Carrying a lower bound's operators from one geometry to the next: two C–C π bonds and one unpaired electron of the radical [CH]=C=CC with its C1–C2 bond stretched to 2.50 Å

The radical C₄H₅ (SMILES [CH]=C=CC, with its heavy atoms numbered from the left), with its C1–C2 bond stretched from 1.22 to 2.50 Å. Its heavy atoms lie in the xy plane. Bond lengths in Å: C2–C3 1.36. We keep 5 electrons in 5 atom-centred combinations of ROHF/6-31G orbitals of the doublet, and freeze the other 24. They are 1 = pz(C2), 2 = pz(C3), 3 = p(C1), 4 = p(C2), 5 = pz(C1).

Let a_p and b_p remove an up and a down electron from orbital p, and E_pq = a_p†a_q + b_p†b_q. Then H = Σ h_pq E_pq + ½ Σ (pq|rs) (E_pq E_rs − δ_qr E_ps) is defined by these rounded integrals, with h_pq = h_qp and (pq|rs) = (qp|rs) = (rs|pq). Any others are set to zero. That can drop small repulsion integrals, apart from their mean field, which we add to h. With that and the rounding, this H is only a model of the active space. Energies are in millihartree.
h11 = −1638, h22 = −1312, h33 = −1370, h44 = −1620, h55 = −1369, h12 = −132, h15 = −13, h25 = 5
(11|11) = 611, (11|22) = 326, (11|33) = 205, (11|44) = 527, (11|55) = 201, (22|22) = 620, (22|33) = 143, (22|44) = 311, (22|55) = 133, (33|33) = 547, (33|44) = 209, (33|55) = 509, (44|44) = 565, (44|55) = 203, (55|55) = 587
(12|12) = 5, (14|14) = 30, (34|34) = 3, (35|35) = 29
(11|12) = −10, (11|15) = −4, (11|34) = −12, (22|12) = −12, (22|15) = −2, (22|34) = −5, (33|12) = −3, (33|15) = −2, (33|34) = −15, (44|12) = −8, (44|15) = −3, (44|34) = −13, (55|12) = −2, (55|15) = −3, (55|25) = 2, (55|34) = −14

E₀ is the lowest energy of this finite-basis H for 5 electrons with total spin 1/2. ⟨H⟩ is linear in the moments γ_pq = ⟨E_pq⟩ and Γ(pq|rs) = ⟨E_pq E_rs⟩ − δ_qr γ_ps, the spin-free one- and two-electron reduced density matrices (RDMs). As H is real, we can take the state to be real, with γ_pq = γ_qp and Γ(pq|rs) = Γ(rs|pq) = Γ(qp|sr). Minimizing ⟨H⟩ over all values of the moments that meet a chosen set of necessary conditions is a semidefinite program, and gives a lower bound (the variational 2-RDM method, or bootstrap).

Our operators are the excitations E_pq, the triplet excitations M_pq = √6 b_p†a_q, the singlet pairs S_pq = b_q a_p + b_p a_q, the triplet pairs T_pq = √6 a_q a_p, the hole pairs S† and T†, and c_p = √2 a_p and c†. The square roots only clear fractions. Averaging a state over all directions of its spin leaves γ and Γ unchanged, so we always do so, for trial states too. Then γ and Γ determine the averages of our operators' products. Normal ordering gives
⟨E_pq†E_rs⟩ = δ_pr γ_qs + Γ(qp|rs)
⟨M_pq†M_rs⟩ = 3δ_pr γ_qs − Γ(qp|rs) − 2Γ(qs|rp)
⟨S_pq†S_rs⟩ = Γ(pr|qs) + Γ(ps|qr)

The N-representability conditions that we impose are:
- Sum rules, two for the number of electrons and one for the total spin: Σ γ_pp = 5, Σ_r Γ(pq|rr) = 4γ_pq and Σ Γ(pq|qp) = −4.
- Box bounds: 0 ≤ γ_pp ≤ 2, 0 ≤ Γ(pp|qq) ≤ 4, and any other γ is within ±1 and Γ within ±2.
- ⟨A†A⟩ ≥ 0 for each single operator A above.
- The square O†O has ⟨O†O⟩ ≥ 0 for every real combination O of the operators in a chosen basis, so that their moment matrix ⟨A†B⟩ is positive semidefinite. It has a block for each type of operator, and the constant 1 counts as type E. Complete blocks give the P (S, T), Q (S†, T†) and G (E, M) conditions.

This H is small enough to diagonalize, so we do that first. To make a trial state, we take the main kets of the exact lowest state, and optimize and round their amplitudes. This trial state, which we don't normalize, gives an upper bound. In its kets, pq creates the singlet pair a_p†b_q† + a_q†b_p†, pp creates a_p†b_p†, and a lone p creates a_p†.
ψ = 50|12 34 5⟩ + 30|11 34 5⟩ + 30|22 34 5⟩ + 20|12 35 4⟩ + 12|11 35 4⟩ + 12|22 35 4⟩ + 11|12 44 5⟩ + 8|12 33 5⟩ + 8|22 44 5⟩ + 6|11 33 5⟩ + 6|11 44 5⟩ + 6|14 23 5⟩ + 4|22 33 5⟩ + 3|14 35 2⟩ − 2|11 34 2⟩ + 2|22 34 1⟩
Its energy is U ≈ −4798.672. The orbitals hold 1.00, 1.00, 0.98, 1.02 and 1.00 electrons. By the gap we mean U minus the lower bound, and by a gain or loss a rise or fall of the lower bound. We also solve with complete blocks beforehand, and use that bound and E₀ to judge our progress and decide when to stop.

We start from 25 operators, and add 15 by a quick search that, after each solve, takes the candidate with the highest estimated gain per operator. That gives this basis:
Complete blocks: S, T
Block E: 1, E11, E33, E43, E44, E55
Block M: M21, M22
Block S†: S11†, S12†, S22†, S44†
Block T†: T12†, T15†, T25†
The bound is then −4864.2.

At each step we look for single operators or small groups that would rule out the current minimizer, and shortlist them, mainly by cheap estimates that use ψ. We try each candidate by solving again, and keep the one that raises the bound most per operator. Those that we show or work through are picked afterwards: the winner, and a sample that favours large gains and violations. Choices are made before rounding, and ties or very near ties are broken arbitrarily. Gains, losses and computed bounds follow from the rounded gaps, so a very small gain or loss shows as zero. Moments, matrix entries, weights and other diagnostics are each rounded from unrounded values, so they can disagree in the last digits, or show as zero when small. Numbers are computed in floating point unless they are called proved. Proved bounds are rounded outwards, and the windows between them come from the printed numbers, as do percentages. By the minimizer we mean the optimal moments, taken near their analytic centre if they aren't unique.

In tables, O combines the new operators, and perhaps some already in the basis, so that its square has a negative average at the minimizer.

Steps 1 to 9, showing only what we keep:
step | gap | add | O | ⟨O†O⟩ | in ψ | gain
1 | 65.5 | E34 | E44 − 0.8 E55 − 0.7 E33 + 0.6 E34 | −0.71 | 0.39 | 30.7
2 | 34.8 | E12 | E11 − 0.9 E33 − 0.5 E12 + 0.5 E44 − 0.3 E43 | −0.19 | 0.10 | 2.9
3 | 31.9 | E21 | E55 − 0.9 E11 − 0.3 E21 + 0.2 E12 | −0.040 | 0.0094 | 7.4
4 | 24.47 | E14, E24 | E14 + 0.9 E24 | −1.3 | 0.09 | 4.39
5 | 20.08 | E15 | E15 − E44 + 0.9 E33 | −0.94 | 0.78 | 2.17
6 | 17.91 | E51 | E55 − 0.8 E44 − 0.2 E34 − 0.2 E51 | −0.021 | 0.072 | 1.28
7 | 16.63 | M44 | M21 − 0.7 M22 − 0.3 M44 | −0.18 | 0.18 | 1.67
8 | 14.96 | M12 | M22 + 0.9 M12 − 0.7 M21 + 0.3 M44 | −0.11 | 0.14 | 0.82
9 | 14.14 | M11 | M11 + M21 − 0.6 M12 − 0.2 M44 | −0.047 | 0.067 | 0.88

With 10 operators added, the gap is 13.26. We stop here, and accept this gap against the 6.66 that complete blocks would leave. We try removing each operator in turn, and drop 11 that add little. We keep these, with a gap of 13.32:
Block E: 1, E11, E12, E14, E15, E21, E24, E33, E34, E43, E44, E51, E55
Block M: M11, M12, M21, M22, M44
Block S: all but S13, S23, S35 and S45
Block S†: S11†, S12†, S22†, S44†
Block T: T12, T15, T25
Block T†: T12†, T15†, T25†

The dual solution is a certificate: it writes ⟨H⟩ as the bound plus nonnegative terms, such as weighted squares. A term's slack is its value in ψ, so the slacks add up to the gap and show where the bound, or ψ, falls short. In a tight certificate, an operator's square can therefore have a large weight only if the operator nearly annihilates ψ. A certificate's split into squares isn't unique, so squares that we quote in different places can come from different splits.

The sum-of-squares certificate for the conditions that we chose, rounded to rational numbers and verified in exact arithmetic, proves E₀ ≥ −4812.00. These are some of its main squares:
weight | operator | slack
425 | E55 + 0.91 E33 + 0.39 E44 − 2.62 + … | 1.1
207 | E11 + 0.78 E44 − 0.31 E12 − 1.81 + … | 0.6
20 | M21 + 0.66 M11 − 0.66 M12 − 0.4 M22 + … | 0.9
15 | S22 − 0.65 S12 + 0.24 S44 + 0.04 S11 | 0.2
The sum E33 + E44 counts the electrons in p(C1) and p(C2) together, and that number fluctuates much less than its parts: its variance is 0 in ψ, against 0.052 for E33 alone.
The operator E11 − E12 takes an electron from the antibonding combination of pz(C2) and pz(C3), φ1 − φ2 (where φ_p is orbital p), which holds only 0.10 electrons. So its square averages to only 0.29 in ψ, against 1.3 for E11 alone.
To see why M21 and M11 go together, note that M21|11 34 5⟩ = −M11|12 34 5⟩. These kets have amplitudes 30 and 50 in ψ, so they cancel in M21 + 0.6 M11. Its square averages to 0.029 in ψ, against 0.88 for M21 alone.

With the trial state, we have proved −4812.00 ≤ E₀ ≤ −4798.67, a window of 13.33. Our earlier diagonalization gave E₀ ≈ −4799.47, so the lower bound is off by 12.53 and the upper by 0.80.

The next geometry: two C–C π bonds and one unpaired electron of the radical [CH]=C=CC with its C1–C2 bond stretched to 2.05 Å. We number each geometry's orbitals to match the last as well as we can, by their names, integrals and mean-field density, and carry each operator over by those numbers. H now has these integrals:
h11 = −1605, h22 = −1272, h33 = −1513, h44 = −1583, h55 = −1533, h12 = −132, h15 = −33, h25 = 6, h34 = −23
(11|11) = 613, (11|22) = 327, (11|33) = 241, (11|44) = 535, (11|55) = 239, (22|22) = 618, (22|33) = 157, (22|44) = 318, (22|55) = 150, (33|33) = 545, (33|44) = 247, (33|55) = 503, (44|44) = 581, (44|55) = 239, (55|55) = 578
(12|12) = 5, (14|14) = 31, (34|34) = 4, (35|35) = 29
(11|12) = −10, (11|15) = −7, (11|34) = −16, (22|12) = −12, (22|15) = −4, (22|25) = 3, (22|34) = −11, (33|12) = −4, (33|15) = −3, (33|25) = 3, (33|34) = −12, (44|12) = −10, (44|15) = −5, (44|34) = −17, (55|12) = −4, (55|15) = −4, (55|25) = 3, (55|34) = −11

As before, we first diagonalize H, solve with complete blocks, and make a trial state:
ψ = 50|12 34 5⟩ + 34|22 34 5⟩ + 30|11 34 5⟩ + 24|12 33 5⟩ + 17|11 33 5⟩ + 14|12 35 4⟩ + 14|22 33 5⟩ + 13|12 44 5⟩ + 10|22 44 5⟩ + 9|22 35 4⟩ + 8|11 35 4⟩ − 7|11 33 2⟩ + 7|11 44 5⟩ − 5|11 34 2⟩ − 5|34 55 2⟩ − 4|14 25 3⟩ + 4|22 33 1⟩ + 4|22 34 1⟩ + 3|13 45 2⟩ − 3|34 55 1⟩ − 3|44 55 2⟩
Its energy is U ≈ −4859.277, and its correlation energy, counted from the determinant of its most occupied natural orbitals, is 100. The orbitals hold 0.98, 1.03, 1.09, 0.91 and 0.99 electrons.

With the same 39 operators, the bound is −4906.5 and the gap is 47.2. This is what removing some of them would lose, for the last H and for this one:
operator | loss before | loss now
E11 | 139.9 | 108.8
E44 | 28.3 | 43.6
M21 | 1.96 | 4.3
M22 | 1.18 | 1.9
M44 | 6.12 | 4.7
S14 | 0.98 | 2.0
S15 | 0.70 | 2.1
S22 | 0.38 | 1.3
S25 | 8.40 | 2.6
S11† | 0.98 | 0.7

Step 1. The gap is 47.2. We try 32 candidates, and show 12.
Terms with most slack, taking at most one from each block: the square of E33 + 0.88 E55 + 0.24 E43 − 2 + … with weight 201 has 7; 3.1(2 + Γ(25|33)) has 6; 2.9(2 − Γ(25|44)) has 6.
(a) The minimizer has Γ(25|44) = 2 (0.00 in ψ; coefficient 0 in ⟨H⟩), γ44 = 0.85, γ55 = 1.07, Γ(25|52) = −0.94 and Γ(44|44) = 0.12. For O = E25 − 0.8 E44,
⟨O†O⟩ = [γ55 + Γ(25|52)] + 0.64[γ44 + Γ(44|44)] − 1.6Γ(25|44) = 0.13 + 0.62 − 3.20 = −2.45, against 1.0 in ψ.
Adding E25 gains 12.9.
(b) The minimizer has γ22 = 0.99. For O = E52 − 0.8 E44,
⟨O†O⟩ = [γ22 + Γ(25|52)] + 0.64[γ44 + Γ(44|44)] − 1.6Γ(25|44) = 0.05 + 0.62 − 3.20 = −2.53, against 1.1 in ψ.
Adding E52 gains 12.8.
Gains from other candidates: E32 → 0.0; E35 → 0.0; M32 and M35 → 0.1; M33 → 0.1; M43 → 0.9; M55 → 2.6; S13 → 0.0; S45 → 0.0; S34† → 0.9; S55† → 0.8.
We keep E25, which moves an electron from pz(C1) to pz(C3). The operator E25 + E15 puts an electron into the bonding combination of pz(C3) and pz(C2), φ2 + φ1, which already holds 1.90 electrons. So its square averages to only 0.12 in ψ, against 0.41 for E25 alone. The new certificate has E25 in the square of E25 + 0.47 E15 + 0.38 E55 − 1.01 + …, with weight 8.7.

If a square averages to −v at the minimizer, forcing it up to zero should raise the bound by about kv²/2, where k is its stiffness. A new operator often gains more than that, since it allows other squares too. One extra solve gives the stiffness of every square: 1/k = gᵀ(∇²Φ)⁻¹g, where g is the gradient of that average with respect to the independent moments, and Φ = −μ Σ log det is the interior-point solver's barrier, summed over the blocks and scalar inequalities, at the central path's point with μ = gap/200. These estimates can be a poor guide, so we leave them out at steps where box bounds account for much of the gap.

Step 2. The gap is 34.3. We try 32 candidates, and show 7.
The off-diagonal moments that lower the minimizer's energy most, relative to ψ, are γ15 = 0.35 (0.12 in ψ; coefficient −66 in ⟨H⟩, counting every term with this moment), Γ(35|35) = −0.23 (0.00 in ψ; coefficient 29 in ⟨H⟩), Γ(11|34) = 0.84 (0.66 in ψ; coefficient −32 in ⟨H⟩) and Γ(34|55) = 0.90 (0.67 in ψ; coefficient −22 in ⟨H⟩).
add | lowest eigenvector of the enlarged matrix | eigenvalue −v | eigenvector's square in ψ | k | kv²/2 | gain
E52 | 0.7 E52 + 0.5 E25 + 0.3 E33 + 0.2 E15 + … | −0.073 | 0.17 | 62 | 0.2 | 0.5
M43 | 0.7 M43 + 0.4 M11 − 0.3 M44 + 0.3 M21 + … | −1.4 | 0.11 | 0.028 | <0.1 | 0.9
M55 | 0.7 M11 + 0.6 M21 − 0.4 M12 + 0.3 M55 + … | −0.23 | 0.30 | 58 | 1.5 | 2.0
S13 | 0.7 S14 − 0.7 S13 + 0.2 S24 | −0.58 | 0.20 | 0.086 | <0.1 | 0.0
S15†, S25†, S34† | 0.5 S34† + 0.5 S15† + 0.5 S44† + 0.4 S25† + … | −1.1 | 0.16 | 3.2 | 1.9 | 1.9
S15†, S33†, S34† | 0.5 S34† + 0.5 S33† + 0.5 S15† + 0.4 S44† + … | −1.3 | 0.18 | 4.5 | 3.8 | 6.3
S15†, S33†, S34†, S55† | 0.5 S34† + 0.5 S33† + 0.5 S15† + 0.4 S55† + … | −1.5 | 0.13 | 6.2 | 7.0 | 9.7
We keep S15†, S33†, S34† and S55†. Note that S33†|12 44 5⟩ = −S34†|12 34 5⟩. These kets have amplitudes 13 and 50 in ψ, so they cancel in S33† + 0.26 S34†. Its square averages to 0.0059 in ψ, against 0.15 for S33† alone. The new certificate has S34† in the square of S33† + 0.57 S34† + 0.46 S44† + 0.24 S11† + …, with weight 10, and its cross terms with S34† supply −32 of the coefficient −46 of γ34 in ⟨H⟩.

With 5 operators added, the gap is 24.58. We stop here, and accept this gap against the 13.07 that complete blocks would leave. We try removing each operator in turn, and drop S22, S25 and S22†, which add little. The gap is then 25.06.

The sum-of-squares certificate for the conditions that we chose, rounded to rational numbers and verified in exact arithmetic, proves E₀ ≥ −4884.34. These are some of its main squares:
weight | operator | slack
442 | E55 + 0.91 E33 + 0.46 E11 − 2.9 + … | 2.3
222 | E11 + 0.75 E44 + 0.3 E21 − 1.74 + … | 2.2
33 | E33 − 0.48 E44 − 0.46 E34 − 0.68 + … | 1.5
12 | M21 − 0.86 M12 + 0.79 M11 − 0.41 M22 + … | 1.4
The operator M12 − M11 takes an electron from the antibonding combination of pz(C3) and pz(C2), φ2 − φ1, which holds only 0.10 electrons. So its square averages to only 0.27 in ψ, against 1.0 for M12 alone.

With the trial state, we have proved −4884.34 ≤ E₀ ≤ −4859.27, a window of 25.07, or 25% of ψ's correlation energy. Our earlier diagonalization gave E₀ ≈ −4860.86, so the lower bound is off by 23.48 and the upper by 1.59.

The next geometry: 5 electrons in 5 orbitals of the radical [CH]=C=CC with its C1–C2 bond stretched to 1.45 Å. H now has these integrals:
h11 = −1790, h22 = −1340, h33 = −1645, h44 = −1778, h55 = −1643, h12 = −124, h15 = −113, h25 = 5, h34 = −100
(11|11) = 628, (11|22) = 329, (11|33) = 306, (11|44) = 557, (11|55) = 308, (22|22) = 602, (22|33) = 184, (22|44) = 319, (22|55) = 178, (33|33) = 587, (33|44) = 315, (33|55) = 524, (44|44) = 616, (44|55) = 303, (55|55) = 582
(12|12) = 6, (14|14) = 32, (15|15) = 4, (34|34) = 5, (35|35) = 30
(11|12) = −12, (11|15) = −6, (11|25) = 2, (11|34) = −14, (22|12) = −11, (22|15) = −7, (22|25) = 9, (22|34) = −9, (33|12) = −7, (33|15) = −4, (33|25) = 7, (33|34) = −13, (44|12) = −12, (44|15) = −5, (44|25) = 3, (44|34) = −14, (55|12) = −7, (55|15) = −4, (55|25) = 8, (55|34) = −12
(14|35) = 3, (15|34) = 3

As before, we first diagonalize H, solve with complete blocks, and make a trial state:
ψ = 50|12 34 5⟩ + 39|22 34 5⟩ + 38|11 34 5⟩ − 36|11 33 2⟩ − 33|44 55 2⟩ + 31|12 33 5⟩ − 31|34 55 2⟩ − 30|11 34 2⟩ − 30|15 34 2⟩ + 29|11 33 5⟩ + 26|12 44 5⟩ + 25|22 33 5⟩ + 24|22 44 5⟩ + 21|11 44 5⟩ − 21|15 33 2⟩ − 19|15 44 2⟩ + 18|22 33 1⟩ + 16|22 34 1⟩ − 15|34 55 1⟩ − 15|44 55 1⟩ − 13|33 55 2⟩ − 11|11 44 2⟩ − 7|33 55 1⟩ + 6|22 44 1⟩ + 5|12 35 4⟩ + 5|14 23 5⟩
Its energy is U ≈ −5357.694, and its correlation energy, counted from the determinant of its most occupied natural orbitals, is 89. The orbitals hold 1.00, 1.01, 1.05, 0.95 and 1.00 electrons, each rounded separately.

With the same 41 operators, the bound is −5448.5 and the gap is 90.8. This is what removing some of them would lose, for the last H and for this one:
operator | loss before | loss now
1 | 257.5 | 208.4
E21 | 45.1 | 73.4
E33 | 446 | 385
E34 | 33.2 | 37.2
E43 | 34.9 | 37.0
S24 | 2.07 | 1.7
S33† | 6.7 | 5.8
S55† | 4.07 | 10.9

Steps 1 and 2, showing only what we keep:
step | gap | add | O | ⟨O†O⟩ | in ψ | gain
1 | 90.8 | M55 | M11 + 0.9 M55 + 0.5 M21 | −2.1 | 1.3 | 19.8
2 | 71.0 | T34 | T34 − 0.9 T15 | −6.4 | 0.64 | 11.7

Step 3. The gap is 59.3. We try 31 candidates.
Off the diagonal, the energy is lowered most by γ34 = 0.98 (0.90 in ψ; coefficient −200 in ⟨H⟩), Γ(14|35) = −2 (−0.31 in ψ; coefficient 6 in ⟨H⟩) and Γ(14|41) = −0.78 (−0.50 in ψ; coefficient 32 in ⟨H⟩).
As a check, we then solve for each operator not yet in block E, with these gains: E13 → 0.0; E22 → 0.0; E23 → 0.0; E31 → 0.0; E32 → 0.0; E35 → 0.0; E41 → 1.0; E42 → 0.0; E45 → 0.0; E52 → 3.6; E53 → 10.6; E54 → 0.0.
And for each not yet in block M: M13 → 0.0; M14 → 0.0; M15 → 4.5; M23 → 0.0; M24 → 0.0; M25 → 2.7; M31 → 0.0; M32 → 0.0; M33 → 7.2; M34 → 3.1; M35 → 0.0; M41 → 0.0; M42 → 0.0; M43 → 3.0; M45 → 0.0; M51 → 0.2; M52 → 0.6; M53 → 0.0; M54 → 0.0.
And for each not yet in block S: S13 → 0.0; S22 → 0.2; S23 → 0.0; S25 → 0.4; S35 → 0.0; S45 → 0.0.
And for each not yet in block S†: S13† → 0.0; S14† → 0.0; S22† → 0.1; S23† → 0.0; S24† → 0.0; S25† → 0.1; S35† → 0.0; S45† → 0.0.
The best of these is also the best of our candidates. We keep E53, which moves an electron from p(C1) to pz(C1). Note that E14|15 34 2⟩ = −E53|11 33 2⟩ and E14|12 35 4⟩ = −E53|11 33 2⟩. In ψ, |15 34 2⟩, |12 35 4⟩ and |11 33 2⟩ have amplitudes −30, 5 and −36, so they cancel in E14 + 0.69 E53. Its square averages to 0.27 in ψ, against 0.45 for E14 alone. The new certificate has E53 in the square of E14 + 0.93 E53, with weight 3.2, and its cross terms with E53 supply all of the coefficient 6 of Γ(14|35) in ⟨H⟩.

Step 4. The gap is 48.7. We try 31 candidates, and show 11.
Slack in each block or other part of the certificate, leaving out any that rounds to zero: single operators 14.2, E 16.6, M 4.0, S 7.0, S† 1.4, T 4.7, T† 0.8.
(a) The minimizer has Γ(13|41) = 0 (−0.45 in ψ; coefficient 0 in ⟨H⟩) and Γ(14|41) = −0.77 (−0.50 in ψ; coefficient 32 in ⟨H⟩). For A = M43, B = M44 and C = M11,
⟨A†A⟩ = 3γ33 − 2Γ(33|44) − Γ(34|43) = 0.64
⟨A†B⟩ = 3γ34 − 3Γ(34|44) = 1.48, ⟨B†B⟩ = 3γ44 − 3Γ(44|44) = 1.65
⟨A†C⟩ = −Γ(11|34) − 2Γ(13|41) = −0.97, ⟨B†C⟩ = −Γ(11|44) − 2Γ(14|41) = 0.74, ⟨C†C⟩ = 3γ11 − 3Γ(11|11) = 1.81
So O = A − 0.7B + 0.5C has ⟨O†O⟩ = −1.7, against 0.48 in ψ.
Adding M43 would give the enlarged matrix the lowest eigenvalue −1.7, whose eigenvector's square has stiffness 0.039, which suggests a gain of 0.1. It gains 3.4.
(b) The minimizer has Γ(15|25) = −0.13 (0.00 in ψ; coefficient 0 in ⟨H⟩) and Γ(22|22) = 0.19 (0.25 in ψ). For A = S22, B = S12, C = S55 and D = S15,
⟨A†A⟩ = 2Γ(22|22) = 0.39
⟨A†B⟩ = 2Γ(12|22) = 0.656, ⟨B†B⟩ = Γ(11|22) + Γ(12|21) = 1.10
⟨A†C⟩ = 2Γ(25|25) = 0, ⟨B†C⟩ = 2Γ(15|25) = −0.25, ⟨C†C⟩ = 2Γ(55|55) = 0.74
⟨A†D⟩ = 2Γ(12|52) = 0.04, ⟨B†D⟩ = Γ(11|25) + Γ(12|51) = 0.15, ⟨C†D⟩ = 2Γ(15|55) = 0.65, ⟨D†D⟩ = Γ(11|55) + Γ(15|51) = 0.99
So O = A − 0.7B − 0.5C + 0.4D has ⟨O†O⟩ = −0.13, against 0.017 in ψ.
Adding S22 would give eigenvalue −0.083 and stiffness 0.075, so we expect less than 0.1. It gains 0.1.
Gains from other candidates: E35 → 0.3; E41 → 1.1; M33 → 7.8; M34 → 3.6; M52 → 0.5; S13 → 0.0; S45 → 0.0; T14†, T35† and T45† → 0.0; T35† and T45† → 0.0.
We keep M33, which flips the spin in p(C1). The sum M33 + M44 is √6 times the spin-lowering operator of p(C1) and p(C2) together, whose spins largely cancel: its square averages to 0.029 in ψ, against 2.0 for M33 alone. The new certificate has M33 in the square of M33 + 0.98 M44 − 0.16 M11 − 0.16 M22 + …, with weight 13.

Steps 5 and 6, showing only what we keep:
step | gap | add | O | ⟨O†O⟩ | in ψ | gain
5 | 40.9 | E52 | E44 + 0.9 E52 − 0.7 E43 − 0.6 E51 | −0.37 | 0.16 | 2.6
6 | 38.3 | M34, M43, M52 | M34 + 0.9 M11 + 0.9 M43 + 0.8 M22 + 0.3 M52 | −5.0 | 0.95 | 7.1

With 8 operators added, the gap is 31.2. We stop here, and accept this gap against the 15.66 that complete blocks would leave. We try removing each operator in turn, and drop E24, M52, S14, S24, T12†, T15† and T25†, which add little. The gap is then 32.5.

The sum-of-squares certificate for the conditions that we chose, rounded to rational numbers and verified in exact arithmetic, proves E₀ ≥ −5390.2. These are some of its main squares:
weight | operator | slack
457 | E33 + 0.83 E55 + 0.51 E44 − 2.77 + … | 2.0
225 | E11 + 0.65 E44 − 0.27 E12 − 1.75 + … | 3.0
28 | M11 + 0.59 M21 − 0.57 M12 + 0.41 M55 + … | 7.0
20 | M33 − 0.79 M34 + 0.79 M43 − 0.38 M55 + … | 6.8

With the trial state, we have proved −5390.2 ≤ E₀ ≤ −5357.6, a window of 32.6, or 37% of ψ's correlation energy. Our earlier diagonalization gave E₀ ≈ −5359.4, so the lower bound is off by 30.8 and the upper by 1.8.

Here is a summary, with the gap that each H has if we give it the final basis, or complete blocks:
C1–C2 in Å | gap at first | added | dropped | kept | gap then | with the final basis | with complete blocks
2.5 | 65.5 | 10 | 11 | 39 | 13.32 | 11.33 | 6.66
2.05 | 47.2 | 5 | 3 | 41 | 25.06 | 22.49 | 13.07
1.45 | 90.8 | 8 | 7 | 42 | 32.5 | 32.5 | 15.66